Lowest level of a crossing of two quantum wells with 250 meV barriers

In this cross-section the outer rectangles reach to infinity. The inner column is 3 nm wide, and the inner row is 8 nm high.

 1  [2]  3
[4] [5] [6]
 7  [8]  9

Brackets mark the well material, with V = 0 and effective mass m = 0.067. Elsewhere V = 250 meV and m = 0.092. Bound the lowest level E of −∇·c∇ + V in the plane, where c = (38.1/m) meV·nm², and its binding energy below the continuum of the quantum wells. Then bound the probabilities of some well-occupied rectangles.

Bounds, including those on the binding energy and probabilities, are rounded outwards (lower ones down, upper ones up). Gaps, binding energies and the probabilities' ranges come from the printed bounds.

In meV and nm, c = 568.7 in the well and 414.1 outside. Motion along any one column or row costs at least that line's one-dimensional lowest level ε.

line | well widths | ε ≥
column 1, 4, 7 | 8 nm | 41.9
column 2, 5, 8 | unbounded | 0
column 3, 6, 9 | 8 nm | 41.9
row 1, 2, 3 | 3 nm | 125.4
row 4, 5, 6 | unbounded | 0
row 7, 8, 9 | 3 nm | 125.4

The outermost lines put the continuum's edge between 41.9496 and 41.9497. With ε as the potential along the other axis, and the smaller c throughout, the adiabatic bound is E ≥ 34.5 by columns and 29.3 by rows. Hard walls around an 8 nm strip give E ≤ 568.7×π²/64 ≤ 87.8, too high to show binding.

Hersch's method gives each shared border its own number p, and adds p∫ψ² over that border to the energy on one side and −p∫ψ² on the other, which changes nothing in total. Each rectangle then separates into intervals with these Robin coefficients at their ends (c∂ψ/∂n + pψ = 0), and E is at least the lowest rectangle's level. The table gives each interval's two coefficients and its ground state, with rounded constants and coordinates measured within the rectangle, and adds up the exact levels, each rounded down.

rectangle | x ends: ground state | y ends: ground state | level ≥
1 | (open, −104): exp(0.251x) | (−276, open): exp(−0.666y) | 250 − 26.2 − 184.0 = 39.8
2 | (104, 104): cos(0.334x − 0.50) | (−116, open): exp(−0.204y) | 63.4 − 23.7 = 39.7
3 | (−104, open): exp(−0.251x) | (−276, open): exp(−0.666y) | 250 − 26.2 − 184.0 = 39.8
4 | (open, −26): exp(0.0457x) | (276, 276): sin(0.267y + 0.50) | −1.2 + 40.5 = 39.3
5 | (26, 26): cos(0.173x − 0.26) | (116, 116): cos(0.199y − 0.80) | 16.9 + 22.5 = 39.4
6 | (−26, open): exp(−0.0457x) | (276, 276): sin(0.267y + 0.50) | −1.2 + 40.5 = 39.3
7 | (open, −104): exp(0.251x) | (open, −276): exp(0.666y) | 250 − 26.2 − 184.0 = 39.8
8 | (104, 104): cos(0.334x − 0.50) | (open, −116): exp(0.204y) | 63.4 − 23.7 = 39.7
9 | (−104, open): exp(−0.251x) | (open, −276): exp(0.666y) | 250 − 26.2 − 184.0 = 39.8

Hence E ≥ 39.3, set by rectangles 4 and 6. Subdividing tightens this. Each row below uses the optimal p on its grid for the lower bound, and Rayleigh–Ritz with piecewise biquadratic functions for the upper one. Those end in exponential tails.

parts per inner side | per open side | numbers p | lower | upper | gap/binding | time
1 | 1 | 12 | 39.41 | 44.07 | 392% | 7 ms
2 | 2 | 60 | 40.61 | 41.03 | 35% | 20 ms
4 | 4 | 264 | 40.713 | 40.779 | 5.6% | 30 ms
8 | 8 | 1104 | 40.747 | 40.763 | 1.3% | 0.1 s
16 | 17 | 4900 | 40.7571 | 40.7608 | 0.31% | 0.5 s

It binds by 1.1888 to 1.1926 meV (the table divides by the first), where the adiabatic bound allows 7.5 and the certificate 2.7.

Add a potential ±v where the ground state has probability P. As a trial state it gives E(±v) ≤ E ± vP, so with E ≤ 40.7608, Hersch's lower bounds on E(+v) and E(−v) confine P.

place | v | E(+v) ≥ | E(−v) ≥ | proved range of P | best trial state
4 | 0.5 | 40.9400 | 40.5312 | 35.8% to 46.0% | 40.9%
5 | 2 | 40.9637 | 40.5114 | 10.1% to 12.5% | 11.3%
the barrier | 5 | 41.0005 | 40.4886 | 4.7% to 5.5% | 5.1%